²³Na in the d5/2–s1/2–d3/2 shell model with a contact force

²³Na is modelled as three protons and four neutrons outside an inert ¹⁶O core, in the finite basis of the orbits 0d5/2, 1s1/2 and 0d3/2 at ε = 0, 0.9 and 5.1 MeV. They interact only through the contact force −C b³ δ(r₁ − r₂), for oscillator orbitals of length b, with C = 60 MeV. Bound the ground-state energy E, the lowest of 13,029 levels.

Bounds are rounded outwards (lower ones down, upper ones up). Gaps come from the printed numbers, and each set of other percentages is rounded to sum to 100%, counting any unlisted rest.

Diagonal elements of the interaction V, in MeV:
d5/2–d5/2, J = 0…5: −3.00, −1.63, −0.69, −0.91, −0.29, −1.43
d5/2–s1/2, J = 2, 3: −0.48, −1.19 (T = 0) and −0.71, 0 (T = 1)
d5/2–d3/2, J = 1…4: −3.60, −1.43, −0.74, −1.43 (T = 0) and 0, −0.34, 0, −1.14 (T = 1)
s1/2–s1/2, J = 0, 1: −2.44, −2.44
s1/2–d3/2, J = 1, 2: −1.19, −0.71 (T = 0) and 0, −0.48 (T = 1)
d3/2–d3/2, J = 0…3: −2.00, −1.20, −0.40, −1.20
Between J = 0 pairs in d5/2, s1/2, d3/2, V ≈ [−3.00, −1.03, −2.45; −1.03, −2.44, −0.84; −2.45, −0.84, −2.00].

Average over all determinants of protons (d5/2)³, neutrons (d5/2)⁴. Pair counts times means of the unrounded V, isospin 0 then 1, are 7·(−1.286) + 14·(−0.600) for d5/2–d5/2. With Σε = 0, this centroid gives E ≤ −17.40.

H is the sum over 21 pairs of V + (ε₁ + ε₂)/6, whose lowest eigenvalues, with their (J, T), are at least −5.045 (0, 1), −4.985 (1, 0), −1.996 (3, 0) and −1.754 (2, 1). So E ≥ 21·(−5.045) ≥ −105.95. By Sasaki's bound one pair state holds at most (7 − 1)/2 = 3 pairs, so filling the multiplets gives E ≥ 9·(−5.045) + 9·(−4.985) + 3·(−1.996) ≥ −96.26.

Minimizing ⟨H⟩ over two-body density matrices that obey necessary conditions gives a lower bound. Coupled to good angular momentum, the matrix has 63 entries, with ⟨T²⟩ ≥ 3/4. D, Q and G require ⟨O†O⟩ ≥ 0 for O = aa, a†a† and a†a, and T1 and T2 require ⟨O†O + OO†⟩ ≥ 0 for a†a†a† and a†a†a, in blocks labelled by the rank and isospin of O. Where a row's optimum clearly violates a block not yet imposed, one is named.
conditions | blocks, largest size | E ≥ | gap | violated eigenvalue | time
D | 10, 5 | −105.94 | 842% | G(1, 0): −1.8 | 30 ms
DQ | 20, 5 | −105.94 | 842% | G(1, 0): −1.8 | 50 ms
DG | 22, 8 | −33.97 | 76% | T2(3/2, 1/2): −0.15 | 90 ms
DQG | 32, 8 | −33.97 | 76% | T2(3/2, 1/2): −0.15 | 0.1 s
+T1 | 45, 22 | −33.97 | 76% | T2(3/2, 1/2): −0.15 | 0.2 s
+T2 | 60, 66 | −30.84 | 43% | – | 0.9 s
From above, Hartree–Fock (0.1 s) gives −22.05 and diagonalization (13,029 states, 0.7 s) gives −26.80. So −30.84 ≤ E ≤ −26.80 MeV, with the lower bound from the +T2 row, whose own certificate isn't printed. Gaps to that upper bound are shares of 9.40 MeV, the trial state's gain below the centroid.

In the trial state, the DQG certificate's squares make up its gap of 7.17 MeV (G 70%, D 30%). Of its 12 G blocks, these matter most. Listed, from unrounded values, are the lowest eigenvalue at the DQ optimum, the MeV lost if the block is dropped, its squares' value in the trial state, and the main transitions in its leading square.
block | eigenvalue | loss | value | transitions
(1, 0) | −1.76 | 12 | 1.03 | 43% d3/2→d3/2, 36% d3/2→d5/2, 9% s1/2→s1/2
(3, 0) | −1.76 | 4.9 | 1.07 | 32% d3/2→d5/2, 32% d5/2→d5/2, 32% d3/2→d3/2
(1, 1) | −0.35 | 3.2 | 1.32 | 46% d3/2→d5/2, 20% d5/2→d5/2, 17% s1/2→s1/2
(2, 0) | −1.62 | 2.9 | 0.63 | 49% d3/2→s1/2, 22% s1/2→d5/2, 21% d5/2→s1/2
(3, 1) | −0.35 | 0.15 | 0.68 | 37% d5/2→d5/2, 25% d3/2→d5/2, 19% d5/2→s1/2
(2, 1) | −0.32 | 0.038 | 0.15 | 38% d3/2→d5/2, 29% d3/2→s1/2, 13% s1/2→d5/2
(4, 0) | −1.31 | 0.027 | 0.09 | 80% d3/2→d5/2, 20% d5/2→d3/2
(0, 1) | 0.59 | 0.0071 | 0.02 | 82% d3/2→d3/2, 18% d5/2→d5/2

The orbits' occupations (uncertified), and the number of pairs in the fullest J = 0 isotriplet, with I the total spin:
optimum | d5/2 | s1/2 | d3/2 | pairs | ⟨I²⟩
DQ | 4.23 | 1.20 | 1.58 | 21.00 | −219.0
DQG | 4.69 | 1.56 | 0.75 | 2.31 | 0.1
+T1 | 4.69 | 1.56 | 0.75 | 2.31 | 0.1
+T2 | 4.99 | 1.37 | 0.64 | 2.42 | 1.0
Hartree–Fock | 6.17 | 0.63 | 0.19 | 1.18 | 17.1
diagonalization | 5.32 | 1.16 | 0.52 | 2.10 | 8.8

The lowest level of each of these spins, with the same H, has these two lower bounds and upper bound:
I | DQG | +T2 | E ≤
1/2 | −33.94 | −30.84 | −26.45
3/2 | −33.73 | −30.70 | −25.83
5/2 | −33.33 | −30.28 | −26.80
7/2 | −32.74 | −29.57 | −24.27
9/2 | −31.95 | −28.53 | −24.21
11/2 | −30.94 | −27.13 | −21.85
13/2 | −29.68 | −25.34 | −21.96
These figures can't order I = 1/2, 3/2, 7/2, 9/2 or 11/2 against I = 5/2. Above the I = 5/2 level, I = 13/2 lies at 1.46 to 8.32 MeV.